Which solvable potential comes closest to the Morse potential in two dimensions?

In the continuum in two dimensions, H = −∇² + V(r) (ħ = 1, mass ½), with V(r) = 80(2e^(−2r) − 2e^(−r)). With n radial nodes, bound the levels (n = 0, m = 0), (n = 0, |m| = 1), (n = 1, m = 0) and (n = 0, |m| = 2) by pointwise comparison with solvable potentials. Errors, in brackets, are relative to the binding energy.

Bounds are rounded outwards (lower ones down, upper ones up). Errors and the gap come from the printed numbers.

Let U be V plus the centrifugal term. If U − W ≥ c everywhere, min–max puts each level above c plus W's level, and U − W ≤ c puts it below. Each c is proved in interval arithmetic, for rounded parameters. Only some of the forms tried are listed. On each side the last is the best, leaving aside any that barely improves on a simpler one. Errors are measured from the middle of the node count's interval.

For n = 0, m = 0, U = 80(2e^(−2r) − 2e^(−r)) − 0.25/r², and a validated node count gives −34.615 < E < −34.614.
- The Coulomb form, W = s(s − 1)/r² − b/r, has the level −b²/(2n + 2s)². With s = 0.5 and b = 0.701: W = −0.25/r² − 0.701/r and U − W ≥ −39.01, tightest at r ≈ 0.71. Adding −(0.701/1)² ≈ −0.491 gives E ≥ −39.6 (14%).
- The Pöschl–Teller form, W = α²s(s − 1)/sinh²(αr) − α²b(b + 1) sech²(αr), has the level −α²(b − s − 2n)² if b > s + 2n. With α = 0.27, s = 0.5 and b = 23.3: W = −0.018225/sinh²(0.27r) − 41.275251 sech²(0.27r) and U − W ≥ −0.26, tightest at r ≈ 0.75 and ∞. Adding −(0.27·22.8)² ≈ −37.90 gives E ≥ −38.2 (10%).
- From below, the search found no gain from moving s away from 0.5 in the Coulomb form.
- Kratzer, with s = 6.19 and b = 86.2: W = 32.1261/r² − 86.2/r and U − W ≤ 17.58, tightest at r ≈ 0.79 and 3.0. Adding −(86.2/12.38)² ≈ −48.48 gives E ≤ −30.9 (11%).
- The pseudoharmonic form, W = s(s − 1)/r² + b²r², has the level b(4n + 2s + 1). With s = 1.9 and b = 3.04: W = 1.71/r² + 9.2416r² and U − W ≤ −48.317, tightest at r ≈ 0.53 and 1.1. Adding 3.04·4.8 ≈ 14.592 gives E ≤ −33.72 (2.6%).
The gap is 13%. This is how far the two best curves lie from U:
r | 0.22 | 0.48 | 0.77 | 1.1 | 1.5
probability inside r | 2% | 15% | 49% | 85% | 99%
Pöschl–Teller, below | 16.03 | 3.10 | 0.01 | 2.56 | 7.70
pseudoharmonic, above | 17.98 | 0.06 | 0.25 | 0.02 | 1.08

For n = 0, |m| = 1, U = 80(2e^(−2r) − 2e^(−r)) + 0.75/r², and a validated node count gives −32.153 < E < −32.152.
- Coulomb, with s = 1.5 and b = 5.52: W = 0.75/r² − 5.52/r and U − W ≥ −32.71, tightest at r ≈ 0.82. Adding −(5.52/3)² ≈ −3.39 gives E ≥ −36.1 (12%).
- Pöschl–Teller, with α = 0.41, s = 1.5 and b = 15.7: W = 0.126075/sinh²(0.41r) − 44.074139 sech²(0.41r) and U − W ≥ 0, tightest at r ≈ 0.87 and ∞. Adding −(0.41·14.2)² ≈ −33.90 gives E ≥ −33.9 (5.4%).
- The Morse form, W = α²b²(e^(−2α(r − s)) − 2e^(−α(r − s))), has the level −α²(b − n − ½)² if b > n + ½, on the whole line, which only lowers it. With α = 1.2, s = 0.742 and b = 4.58: W = 30.206016[e^(−2.4(r − 0.742)) − 2e^(−1.2(r − 0.742))] and U − W ≥ −8.408, tightest at r ≈ 0.50 and 1.0. Adding −(1.2·4.08)² ≈ −23.971 gives E ≥ −32.38 (0.71%).
- Kratzer, with s = 6.46 and b = 89.6: W = 35.2716/r² − 89.6/r and U − W ≤ 18.5, tightest at r ≈ 0.83 and 2.9. Adding −(89.6/12.92)² ≈ −48.09 gives E ≤ −29.5 (8.2%).
- Pseudoharmonic, with s = 2.24 and b = 3.07: W = 2.7776/r² + 9.4249r² and U − W ≤ −48.605, tightest at r ≈ 0.55 and 1.1. Adding 3.07·5.48 ≈ 16.824 gives E ≤ −31.78 (1.2%).

For n = 1, m = 0, U = 80(2e^(−2r) − 2e^(−r)) − 0.25/r², and a validated node count gives −24.00 < E < −23.99.
- Coulomb, with s = 0.5 and b = 5.45: W = −0.25/r² − 5.45/r and U − W ≥ −32.79, tightest at r ≈ 0.82. Adding −(5.45/3)² ≈ −3.30 gives E ≥ −36.1 (50%).
- Pöschl–Teller, with α = 0.48, s = 0.5 and b = 13.7: W = −0.0576/sinh²(0.48r) − 46.400256 sech²(0.48r) and U − W ≥ −0.07, tightest at r ≈ 1.0 and ∞. Adding −(0.48·11.2)² ≈ −28.90 gives E ≥ −29.0 (21%).
- Kratzer, with s = 6.54 and b = 92.6: W = 36.2316/r² − 92.6/r and U − W ≤ 19.3, tightest at r ≈ 0.86 and 2.8. Adding −(92.6/15.08)² ≈ −37.71 gives E ≤ −18.4 (23%).
- Pseudoharmonic, with s = 1.6 and b = 2.64: W = 0.96/r² + 6.9696r² and U − W ≤ −43.94, tightest at r ≈ 0.37 and 1.5. Adding 2.64·8.2 ≈ 21.65 gives E ≤ −22.2 (7.5%).

For n = 0, |m| = 2, U = 80(2e^(−2r) − 2e^(−r)) + 3.75/r², and a validated node count gives −27.739 < E < −27.738.
- Coulomb, with s = 2.5 and b = 13.2: W = 3.75/r² − 13.2/r and U − W ≥ −24.06, tightest at r ≈ 0.96. Adding −(13.2/5)² ≈ −6.97 gives E ≥ −31.1 (12%).
- Pöschl–Teller, with α = 0.48, s = 2.5 and b = 13.6: W = 0.864/sinh²(0.48r) − 45.748224 sech²(0.48r) and U − W ≥ −0.295, tightest at r ≈ 1.0. Adding −(0.48·11.1)² ≈ −28.388 gives E ≥ −28.69 (3.4%).
- Morse, with α = 1.3, s = 0.877 and b = 3.88: W = 25.441936[e^(−2.6(r − 0.877)) − 2e^(−1.3(r − 0.877))] and U − W ≥ −8.623, tightest at r ≈ 0.68 and 1.2. Adding −(1.3·3.38)² ≈ −19.3072 gives E ≥ −27.94 (0.73%).
- Pseudoharmonic, with s = 2.94 and b = 3.03: W = 5.7036/r² + 9.1809r² and U − W ≤ −48.239, tightest at r ≈ 0.53 and 1.2. Adding 3.03·6.88 ≈ 20.846 gives E ≤ −27.39 (1.3%).
- Pöschl–Teller, with α = 0.52, s = 3.15 and b = 13.9: W = 1.831284/sinh²(0.52r) − 56.002544 sech²(0.52r) and U − W ≤ 3.632, tightest at r ≈ 0.72 and 1.4. Adding −(0.52·10.75)² ≈ −31.248 gives E ≤ −27.61 (0.46%).

By these comparisons, the step from (n = 0, |m| = 2) up to (n = 1, m = 0) is between −1.4 and 5.8, which leaves their order open.